Two-electron density-matrix bounds for 2-hydroxybutadiene (C₄H₆O), (8e, 8o)

The model geometry is planar Cs, with these bond lengths in Å: C1–C2 1.33; C2–C3 1.46; C3–O 1.36; C3–C4 1.33; C1–H1 1.08; C1–H2 1.08; C2–H3 1.08; O–H4 0.96; C4–H5 1.07; C4–H6 1.08. Angles: C3–C2–C1 124°, C4–C3–C2 122°, O–C3–C2 115°, H3–C2–C1 121°, H1–C1–C2 121°, H2–C1–C2 122°, H5–C4–C3 121°, H6–C4–C3 122°, H4–O–C3 109°. Dihedrals: C4–C3–C2–C1 180°, C3–C2–C1–H1 0°, H5–C4–C3–C2 0°, H4–O–C3–C2 180°. H is the Coulomb Hamiltonian of 8 electrons in the 8 natural orbitals of a ¹A′ CASSCF/cc-pVDZ solution, with 15 inner orbitals (14 a′, 1 a″) kept full. This finite model is defined by its integrals in double precision, and its lower bounds say nothing about the continuum.

Orbitals (Cs labels; main atomic weights):
1 (a′): σ(C1–H1); H1 1s 40%, C1 2p 37%
2 (a′): σ(O–H4); O 2p 58%, H4 1s 27%
3 (a″): π(C–C); C3 2p 30%, C2 2p 29%, C4 2p 26%
4 (a″): π(C1–C2, C3–C4); C1 2p 36%, C4 2p 31%, C2 2p 21%
5 (a″): π*(C1–C2, C3–C4); C1 2p 36%, C4 2p 26%, C2 2p 21%
6 (a″): π*(C–C); C3 2p 37%, C2 2p 28%, C4 2p 18%
7 (a′): σ*(O–H4); H4 1s 61%, O 2p 23%
8 (a′): σ*(C1–H1); H1 1s 54%, C1 2p 25%

The determinant Φ with occupations |22220000⟩ lies at −229.8007 hartree. E is H's lowest singlet eigenvalue, in millihartree (mEh) from there, and −E will be called the correlation energy. How closely does each positivity condition bound E, and what does it forbid?

Energy bounds are rounded outwards (lower ones down, upper ones up). The gaps and percentages that follow come from the printed numbers, and are rounded down where marked ≥.

⟨H⟩ is linear in the one- and two-electron density matrices (the moments), so its minimum under conditions that every state obeys is a lower bound, here certified in interval arithmetic. The minimizing moments are called the optimum. With annihilators a, occupations n = a†a and their total N, ⟨B†B⟩ ≥ 0 for any linear combination B of monomials aa (D), a†a† (Q) or a†a (G). For aaa (T1) or a†aa (T2), the three-electron terms cancel in ⟨B†B + BB†⟩ ≥ 0. The moments are spin-invariant, and obey the sum rules ⟨X(N − 8)⟩ = ⟨XS_z⟩ = 0 for X = 1 or a†a. So the 8 electrons form 10 singlet and 18 triplet pairs, as do the 8 holes. The 580 distinct moments fill blocks of these sizes.
operators | A′ | A″
D, Q, spin 0 | 20 | 16
D, Q, spin 1 | 12 | 16
G, spin 0 | 32 | 32
G, spin 1 | 32 | 32
T1, spin 1/2 | 84 | 84
T1, spin 3/2 | 28 | 28
T2, spin 1/2 | 256 | 256
T2, spin 3/2 | 112 | 112

H couples Φ by V = 119 mEh to a function with occupations |22111100⟩ that lies Δ = 987 above it, so those two alone reach about Δ/2 − √(V² + Δ²/4) = −14. Full CI (900 ¹A′ functions) gives a state Ψ with the leading weights |22220000⟩ 0.903, |22111100⟩ 0.030, |22202000⟩ 0.027, |20220020⟩ 0.0075, |22022000⟩ 0.0071, |02220002⟩ 0.0060 and occupations 1.982, 1.980, 1.939, 1.900, 0.107, 0.054, 0.020, 0.018. Ψ proves E ≤ −93.3483 and is numerically exact, so a lower bound's gap to that is its own slack. Among cheaper upper bounds, CISD (81 functions) gives −87.5, CISDT (289 functions) gives −87.7 and CISDTQ (611 functions) gives −93.228.

In the ladder, Pauli caps each spin orbital at one electron. An eigenvalue is the least value of a condition's mean square over B with coefficients of norm 1, and the last column has those below −10⁻⁵ of the next two conditions, at each optimum.
conditions | E ≥ | gap | gap over −E | seconds | eigenvalues
D | −5307 | 5213.6517 | 5585% | 0.1 | Q −3.0, G −12
D+Pauli | −3312 | 3218.6517 | 3448% | 0.2 | Q −1.0, G −6.0
DQ | −634 | 540.6517 | 579% | 0.1 | G −3.0, T1 −0.50
DG | −98.87 | 5.5217 | 5.9% | 0.3 | Q −0.023, T1 −0.023
DQG | −97.11 | 3.7617 | 4.0% | 0.3 | T1 −0.0078, T2 −0.019
DQG+T1 | −93.839 | 0.4907 | 0.53% | 0.7 | T2 −0.0044
DQG+T2 | −93.3892 | 0.0409 | 0.044% | 4.8 | –
DQG+T1+T2 | −93.3891 | 0.0408 | 0.044% | 5.8 | –

D alone lets orbital 2 [σ(O–H4)] hold 3.98 electrons, and Pauli closes 38% of the D gap.

The D+Pauli optimum violates Q, for example on orbital 2 [σ(O–H4)]. For B = a†₂↑a†₂↓, B†B = (1−n₂↑)(1−n₂↓) = 1 − n₂↑ − n₂↓ + n₂↑n₂↓ has the mean 0.008 in Ψ, but −0.986 in that optimum. In all, Q closes 83% of the D+Pauli gap. Imposing this inequality alone gives E ≥ −3180, or 4.9% of the gain from Q.

The DQ optimum violates G, for example on orbitals 1 [σ(C1–H1)], 2 [σ(O–H4)], 3 [π(C–C)] and 4 [π(C1–C2, C3–C4)]. Take B₁ = a†₂↑a₄↓ and B₂ = a†₁↑a₃↓.
rounded mean of | Ψ | DQ
B₁†B₁ = (1−n₂↑)n₄↓ = n₄↓ − n₂↑n₄↓ | 0.009 | −0.186
B₂†B₂ = (1−n₁↑)n₃↓ = n₃↓ − n₁↑n₃↓ | 0.009 | −0.215
B₁†B₂ = a†₄↓a₂↑a†₁↑a₃↓ = −a†₁↑a†₄↓a₃↓a₂↑ | 0.000 | −1.031
The last column's −0.215 for B₂ is already impossible, and the cross term makes it worse. For B = B₁ + B₂, ⟨B†B⟩ = −0.186 − 0.215 − 2×1.031 = −2.463, against 0.018 in Ψ. In all, G closes 99.3% of the DQ gap. Imposing this 2×2 block alone gains next to nothing. All of G on these 4 orbitals gains next to nothing.

The DG optimum violates Q, for example on orbitals 2 [σ(O–H4)], 3 [π(C–C)] and 6 [π*(C–C)]. Take B₁ = a†₂↑a†₂↓, B₂ = a†₃↑a†₆↓ and B₃ = a†₃↓a†₆↑.
rounded mean of | Ψ | DG
B₁†B₁ = (1−n₂↑)(1−n₂↓) = 1 − n₂↑ − n₂↓ + n₂↑n₂↓ | 0.008 | 0.009
B₂†B₂ = (1−n₃↑)(1−n₆↓) = 1 − n₃↑ − n₆↓ + n₃↑n₆↓ | 0.014 | 0.005
B₃†B₃ = (1−n₃↓)(1−n₆↑) = 1 − n₃↓ − n₆↑ + n₃↓n₆↑ | 0.014 | 0.005
B₁†B₂ = a₂↓a₂↑a†₃↑a†₆↓ = a†₃↑a†₆↓a₂↓a₂↑ | 0.000 | 0.007
B₁†B₃ = a₂↓a₂↑a†₃↓a†₆↑ = a†₃↓a†₆↑a₂↓a₂↑ | 0.000 | −0.007
B₂†B₃ = a₆↓a₃↑a†₃↓a†₆↑ = a†₃↓a†₆↑a₆↓a₃↑ | 0.003 | 0.005
For B = B₁ − B₂ + B₃, the last column gives ⟨B†B⟩ = 0.009 + 0.005 + 0.005 − 2×0.007 − 2×0.007 − 2×0.005 = −0.019, against 0.030 in Ψ. In all, Q closes 32% of the DG gap. Imposing this 3×3 block alone gains next to nothing. All of Q on these 3 orbitals gains next to nothing.

The DQG optimum violates T1, for example on orbitals 3 [π(C–C)], 5 [π*(C1–C2, C3–C4)] and 6 [π*(C–C)]. Take B₁ = a₆↓a₅↑a₃↑ and B₂ = a₆↑a₅↑a₃↓ (braces are anticommutators).
rounded mean of | Ψ | DQG
{B₁†, B₁} = n₃↑n₅↑n₆↓ + (1−n₃↑)(1−n₅↑)(1−n₆↓) = 1 − n₃↑ − n₅↑ − n₆↓ + n₃↑n₅↑ + n₃↑n₆↓ + n₅↑n₆↓ | 0.0120 | 0.0032
{B₂†, B₂} = n₃↓n₅↑n₆↑ + (1−n₃↓)(1−n₅↑)(1−n₆↑) | 0.0011 | −0.0005
{B₁†, B₂} = [n₅↑ + (1−n₅↑)]a†₃↑a†₆↓a₆↑a₃↓ = a†₃↑a†₆↓a₆↑a₃↓ | 0.0030 | 0.0049
The last column's −0.0005 for B₂ is already impossible, and the cross term makes it worse. For B = B₁ − B₂, ⟨B†B + BB†⟩ = 0.0032 − 0.0005 − 2×0.0049 = −0.0071, against 0.0071 in Ψ. In all, T1 closes 87% of the DQG gap. Imposing this 2×2 block alone gives E ≥ −96.85, or 7.9% of the gain from T1. All of T1 on these 3 orbitals gives E ≥ −96.78, or 10% of that gain.

The DQG optimum violates T2, for example on orbitals 3 [π(C–C)], 5 [π*(C1–C2, C3–C4)] and 6 [π*(C–C)]. Take B₁ = a†₃↓a₅↑a₃↑ and B₂ = a†₆↓a₆↑a₅↑.
rounded mean of | Ψ | DQG
{B₁†, B₁} = n₃↑(1−n₃↓)n₅↑ + (1−n₃↑)n₃↓(1−n₅↑) = n₃↓ − n₃↑n₃↓ + n₃↑n₅↑ − n₃↓n₅↑ | 0.0119 | 0.0027
{B₂†, B₂} = n₅↑n₆↑(1−n₆↓) + (1−n₅↑)(1−n₆↑)n₆↓ | 0.0012 | 0.0000
{B₁†, B₂} = −[n₅↑ + (1−n₅↑)]a†₃↑a†₆↓a₆↑a₃↓ = −a†₃↑a†₆↓a₆↑a₃↓ | −0.0030 | −0.0049
In the last column B₂ has a mean square of about zero, which by Cauchy–Schwarz leaves no room for such a cross term. For B = B₁ + B₂, ⟨B†B + BB†⟩ = 0.0027 + 0.0000 − 2×0.0049 = −0.0071, against 0.0071 in Ψ. In all, T2 closes 99% of the DQG gap. Imposing this 2×2 block alone gives E ≥ −96.83, or 7.5% of the gain from T2. All of T2 on these 3 orbitals gives E ≥ −96.47, or 17% of that gain.

T2 closes 92% of the DQG+T1 gap. Its eigenvalue −0.0044 at that optimum belongs to B = 0.51 n₇↑a₂↑ + 0.51 n₇↓a₂↑ − 0.39 n₂↓a₂↑ − 0.19 a†₃↑a₅↑a₂↑ − 0.19 a†₃↓a₅↓a₂↑ + …

The optima's moments, here and above, are uncertified. In this selection, n with no arrow counts both spins, and S is an orbital's spin.
rounded mean of | Ψ | DQG+T1+T2 | DQG+T1 | DQG | DQ
n₁ | 1.982 | 1.982 | 1.981 | 1.980 | 1.000
n₂ | 1.980 | 1.980 | 1.980 | 1.980 | 1.000
n₃ | 1.939 | 1.939 | 1.939 | 1.939 | 1.000
n₄ | 1.900 | 1.900 | 1.899 | 1.895 | 1.000
n₅ | 0.107 | 0.107 | 0.108 | 0.108 | 1.000
n₆ | 0.054 | 0.054 | 0.055 | 0.059 | 1.000
n₇ | 0.020 | 0.020 | 0.020 | 0.020 | 1.000
n₈ | 0.018 | 0.018 | 0.018 | 0.020 | 1.000
a†₅↑a†₅↓a₄↓a₄↑ | −0.163 | −0.163 | −0.163 | −0.172 | 0.000
a†₇↑a†₇↓a₂↓a₂↑ | −0.091 | −0.091 | −0.091 | −0.091 | 0.000
a†₅↑a†₅↓a₃↓a₃↑ | −0.084 | −0.084 | −0.085 | −0.088 | 0.000
S₅·S₆ | −0.022 | −0.022 | −0.022 | −0.014 | 0.000
S₃·S₄ | −0.022 | −0.022 | −0.022 | −0.013 | 0.000

So −93.3891 ≤ E ≤ −93.3483. CISD provably holds at least 87.5/97.11 ≥ 90.1% of the correlation energy by DQG, and 87.5/93.3891 ≥ 93.6% by DQG+T1+T2.